The equation of state of the extended Hubbard model on the chain of edge-sharing hexagons

Spin-½ electrons move on an infinite one-dimensional lattice with sites A, B, C and D in each cell. Each cell's bonds, with the far end's cell offset in brackets, are of two types:
  α (legs): A–B, C–D, B–A(1), D–C(1)
  β (rungs): A–C
Coordination numbers are 3 for A and C, and 2 for B and D.

  H = Σ_bonds [−t T_ij + V n_i n_j] + Σ_sites U d_i,

with T_ij = Σ_σ (c†_iσ c_jσ + h.c.), n_i = n_i↑ + n_i↓ and d_i = n_i↑ n_i↓. Here t = 1, V = 1 and U = 8. Let e(n) be the ground-state energy per site at n electrons per site. What do bounds on it prove about the chemical potential, the charge gap at n = 3/2 and phase separation?

Bounds are rounded outwards (lower ones down, upper ones up), and the lines' intercepts down; a tiny safety margin can shift even round values. Percentages come from the printed numbers.

Lower bounds come from Anderson's argument. In a symmetry-averaged state equivalent terms have equal means, so one cell of H − μ Σ n_i has the same mean as any cluster operator h with the same total coefficient for each type of term. That mean is at least the lowest level of h over all particle numbers. The equivalent sites are A ~ C and B ~ D. The coefficients are optimized on the sites B0 A1 B1 C1, and then on A0 B0 C0 D0 A1 B1 C1 D1, there with T_ij and S_i·S_j allowed on further pairs (S_i the spin at i), in 9 s a point. Sites are named by position, so B1 is site B of cell 1. Upper bounds are from matrix-product states of bond dimension up to 56. The gap between the two is given relative to the energy that the upper bound gains over uncorrelated sites, filled at random so as to minimize just the on-site terms.

At n = 3/2, with sites numbered from 1 as listed, the coefficients on four sites, at μ = 11.55, round to
  h = −4(T_12 + T_23)/2 − T_24 + 15.32 d_2 + 0.68 d_4 + 16(d_1 + d_3)/2 + 4(n_1 n_2 + n_2 n_3)/2 + n_2 n_4 − 21.65 n_2 − 1.45 n_4 − 23.1(n_1 + n_3)/2.
With 0, 1, 2, … electrons the lowest levels are about 0.00, −22.43, −34.77, −43.30, −46.64, −47.01, −47.105, −45.89, −40.40. The proved minimum gives e ≥ [−47.1054 + 11.55 × 6]/4 ≥ 5.548.

The table's other lower bounds, including all those on 8 sites, come from separate certificates that are not shown. Unless stated otherwise, what follows uses the better lower bound in each row. Each certificate holds at every density, as a line of slope μ below e(n).
n | lower bound, 4 sites | lower bound, 8 sites | upper bound | uncorrelated sites | gap | the better bound's line
1/4 | −0.641 | −0.566 | −0.515 | 0.078 | 8.6% | −0.14 − 1.706n
1/2 | −0.829 | −0.661 | −0.573 | 0.313 | 9.9% | −0.825 + 0.327n
3/4 | −0.340 | −0.238 | −0.132 | 0.703 | 13% | −2.345 + 2.809n
1 | 0.658 | 0.770 | 0.823 | 1.250 | 12% | −5.9 + 6.67n
5/4 | 2.877 | 2.990 | 3.092 | 3.953 | 12% | −9.57 + 10.048n
3/2 | 5.548 | 5.739 | 5.775 | 6.813 | 3.5% | −12.509 + 12.165n
7/4 | 8.999 | 9.076 | 9.107 | 9.828 | 4.3% | −17.514 + 15.194n
Exactly, e(0) = 0 and e(2) = 13.

Since e is convex, its slopes on either side of n lie between those of any chords to a lower and a higher density. The best chords give:
  n = 1/4: μ ≥ (−0.566 − 0)/0.25 ≥ −2.27 and μ ≤ (−0.573 + 0.566)/0.25 ≤ −0.02
  n = 1/2: μ ≥ (−0.661 + 0.515)/0.25 ≥ −0.59 and μ ≤ (−0.132 + 0.661)/0.25 ≤ 2.12
  n = 3/4: μ ≥ (−0.238 + 0.573)/0.25 ≥ 1.34 and μ ≤ (0.823 + 0.238)/0.25 ≤ 4.25
  n = 1: μ ≥ (0.770 + 0.132)/0.25 ≥ 3.60 and μ ≤ (3.092 − 0.770)/0.25 ≤ 9.29
  n = 5/4: μ ≥ (2.990 − 0.823)/0.25 ≥ 8.66 and μ ≤ (5.775 − 2.990)/0.25 ≤ 11.14
  n = 3/2: μ ≥ (5.739 − 3.092)/0.25 ≥ 10.58 and μ ≤ (9.107 − 5.739)/0.25 ≤ 13.48
  n = 7/4: μ ≥ (9.076 − 5.775)/0.25 ≥ 13.20 and μ ≤ (13 − 9.076)/0.25 ≤ 15.70
The charge gap at n = 3/2, the jump of the slope, is at most 13.48 − 10.58 = 2.9. Chords cannot show that it is positive.

If two densities coexist, e is linear between them. That rules out these pairs, and any that enclose them:
  0 and 1/2: mixed with weights 1/2 and 1/2, they have energy at least −0.331, but e(1/4) ≤ −0.515;
  1/4 and 3/4: mixed with weights 1/2 and 1/2, they have energy at least −0.402, but e(1/2) ≤ −0.573;
  1/2 and 1: mixed with weights 1/2 and 1/2, they have energy at least 0.054, but e(3/4) ≤ −0.132;
  3/4 and 5/4: mixed with weights 1/2 and 1/2, they have energy at least 1.376, but e(1) ≤ 0.823;
  1 and 3/2: mixed with weights 1/2 and 1/2, they have energy at least 3.254, but e(5/4) ≤ 3.092;
  5/4 and 7/4: mixed with weights 1/2 and 1/2, they have energy at least 6.033, but e(3/2) ≤ 5.775;
  3/2 and 2: mixed with weights 1/2 and 1/2, they have energy at least 9.369, but e(7/4) ≤ 9.107.

At a given μ the density minimizes e − μn. A line a + sn and a trial value Φ of e − μn then require a + (s − μ)n ≤ Φ.
  At μ = 1.5 the state with n = 1/2 reaches −1.323, so n ≥ (−1.323 + 0.825)/(0.327 − 1.5) ≥ 0.42 and n ≤ (−1.323 + 2.345)/(2.809 − 1.5) ≤ 0.79.
  At μ = 5 the state with n = 1 reaches −4.177, so n ≥ (−4.177 + 2.345)/(2.809 − 5) ≥ 0.83 and n ≤ (−4.177 + 5.900)/(6.67 − 5) ≤ 1.04.
  At μ = 8.5 the state with n = 1 reaches −7.677, so n ≥ (−7.677 + 5.900)/(6.67 − 8.5) ≥ 0.97 and n ≤ (−7.677 + 9.570)/(10.048 − 8.5) ≤ 1.23.
  At μ = 12 the state with n = 3/2 reaches −12.225, so n ≥ (−12.225 + 9.570)/(10.048 − 12) ≥ 1.36 and n ≤ (−12.225 + 17.514)/(15.194 − 12) ≤ 1.66.